Energy bounds for the spin-½ Heisenberg chain with nickel-mean bonds

An infinite chain has spins Sₙ of length ½ (ħ = 1). A bond of type A adds 0.25 Sₙ·Sₙ₊₁ to H, and one of type B adds Sₙ·Sₙ₊₁. The letters are those of the infinite word that A → ABBB, B → A generates. Bound the ground-state energy per site, e.

Bounds are rounded outwards (lower ones down, upper ones up). Gaps come from the printed bounds.

The word begins ABBBAAAABBBABBBABBBABBBA. The letter counts transform by [[1, 1], [3, 0]], with leading eigenvalue (1 + √13)/2, so A and B have frequencies (−1 + √13)/6 and (7 − √13)/6. Counting longer words in the substituted ones gives theirs likewise. Share each term equally among the windows of three spins that hold it. H is the sum of the windows' operators, so e is at least the mean of their lowest levels.

bonds | frequency | operator | lowest level
AA | (−5 + 2√13)/9 | 0.125 S₁·S₂ + 0.125 S₂·S₃ | −0.125
AB | (7 − √13)/18 | 0.125 S₁·S₂ + 0.5 S₂·S₃ | −(5 + 2√13)/32 ≈ −0.3816
BA | (7 − √13)/18 | 0.5 S₁·S₂ + 0.125 S₂·S₃ | −(5 + 2√13)/32 ≈ −0.3816
BB | (7 − √13)/9 | 0.5 S₁·S₂ + 0.5 S₂·S₃ | −0.5

So e ≥ −0.3633.

On four spins equal shares give −0.3717. Shares may depend on the word, if they still add up along the chain. These optimized and rounded ones do better:

bonds | frequency | operator | lowest level
AAA | (−10 + 4√13)/27 | 0.1 S₁·S₂ + 0.1 S₂·S₃ + 0.05 S₃·S₄ | −(5 + 2√7)/80 ≈ −0.1286
AAB | (−5 + 2√13)/27 | 0.1 S₁·S₂ + 0.2 S₂·S₃ + 0.2 S₃·S₄ | −(5 + 2√7)/40 ≈ −0.2573
ABB | (7 − √13)/18 | 0.5 S₂·S₃ + 0.3 S₃·S₄ | −(4 + √19)/20 ≈ −0.4179
BAA | (−5 + 2√13)/27 | 0.2 S₁·S₂ + 0.1 S₂·S₃ + 0.05 S₃·S₄ | −(7 + 2√19)/80 ≈ −0.1965
BAB | (31 − 7√13)/54 | 0.2 S₁·S₂ + 0.2 S₂·S₃ + 0.2 S₃·S₄ | −(3 + 2√3)/20 ≈ −0.3232
BBA | (7 − √13)/18 | 0.3 S₁·S₂ + 0.5 S₂·S₃ + 0.05 S₃·S₄ | −(17 + 2√79)/80 ≈ −0.4347
BBB | (7 − √13)/18 | 0.3 S₁·S₂ + 0.4 S₂·S₃ + 0.3 S₃·S₄ | −(5 + 2√7)/20 ≈ −0.5146

So e ≥ −0.3506.

On five spins equal shares give −0.3491. These optimized and rounded ones do better:

bonds | frequency | operator | lowest level
AAAA | (−5 + 2√13)/27 | 0.04 S₁·S₂ + 0.08 S₂·S₃ + 0.1 S₃·S₄ + 0.03 S₄·S₅ | −0.1194
AAAB | (−5 + 2√13)/27 | 0.04 S₁·S₂ + 0.08 S₂·S₃ + 0.04 S₃·S₄ + 0.02 S₄·S₅ | −0.0857
AABB | (−5 + 2√13)/27 | 0.04 S₁·S₂ + 0.06 S₂·S₃ + 0.14 S₃·S₄ + 0.08 S₄·S₅ | −0.1535
ABBB | (7 − √13)/18 | 0.12 S₁·S₂ + 0.62 S₂·S₃ + 0.42 S₃·S₄ + 0.22 S₄·S₅ | −0.6864
BAAA | (−5 + 2√13)/27 | 0.02 S₁·S₂ + 0.02 S₂·S₃ + 0.08 S₃·S₄ + 0.03 S₄·S₅ | −0.0786
BABB | (31 − 7√13)/54 | 0.16 S₃·S₄ + 0.08 S₄·S₅ | −(3 + 2√3)/50 ≈ −0.1293
BBAA | (−5 + 2√13)/27 | 0.08 S₁·S₂ + 0.14 S₂·S₃ + 0.06 S₃·S₄ + 0.05 S₄·S₅ | −0.1599
BBAB | (31 − 7√13)/54 | 0.08 S₁·S₂ + 0.16 S₂·S₃ | −(3 + 2√3)/50 ≈ −0.1293
BBBA | (7 − √13)/18 | 0.22 S₁·S₂ + 0.42 S₂·S₃ + 0.62 S₃·S₄ + 0.13 S₄·S₅ | −0.6878

So e ≥ −0.3357.

From above, cut the chain into blocks in symmetrized ground states, so that cut bonds average to zero. For example, open blocks have ground energies −0.188 for A, −0.750 for B, −0.404 for AAA, −0.948 for AAB, −1.135 for ABB, −1.506 for BAB and −1.616 for BBB. Optimized cuts give e ≤ −0.298 for blocks of up to 2 spins, −0.3251 for 4, −0.3251 for 6, −0.3267 for 8, −0.3271 for 10, −0.3275 for 12 and −0.3278 for 14. With up to six, the main blocks are BBB (75% of the spins) and AA (25%). After 8 substitutions A and B become blocks of 1159 and 508 spins that tile the chain with the frequencies of A and B. On them, matrix-product states of bond dimension 16 have energies of at most −379.00 and −167.90, so the mean energy over the mean length gives e ≤ −0.3282.

In the optimized lower bounds below, each window may pass to the next any operator on their common spins, which can beat the shares printed above. A gap is the distance to −0.3282, as a fraction of |e| ≈ 0.3282.

spins | words | equal shares | gap | optimized | gap | time
3 | 4 | −0.3633 | 11% | −0.3633 | 11% | 0.1 s
4 | 7 | −0.3717 | 13% | −0.349 | 6.3% | 0.3 s
5 | 9 | −0.3491 | 6.4% | −0.3349 | 2.0% | 0.5 s
6 | 10 | −0.352 | 7.3% | −0.3312 | 0.91% | 0.8 s
7 | 11 | −0.344 | 4.8% | −0.3300 | 0.55% | 1 s
8 | 13 | −0.344 | 4.8% | −0.3298 | 0.49% | 6 s

Hence −0.3298 ≤ e ≤ −0.3282. The lower bound comes from the optimized windows of eight spins in this table, by a separate certificate that is not printed.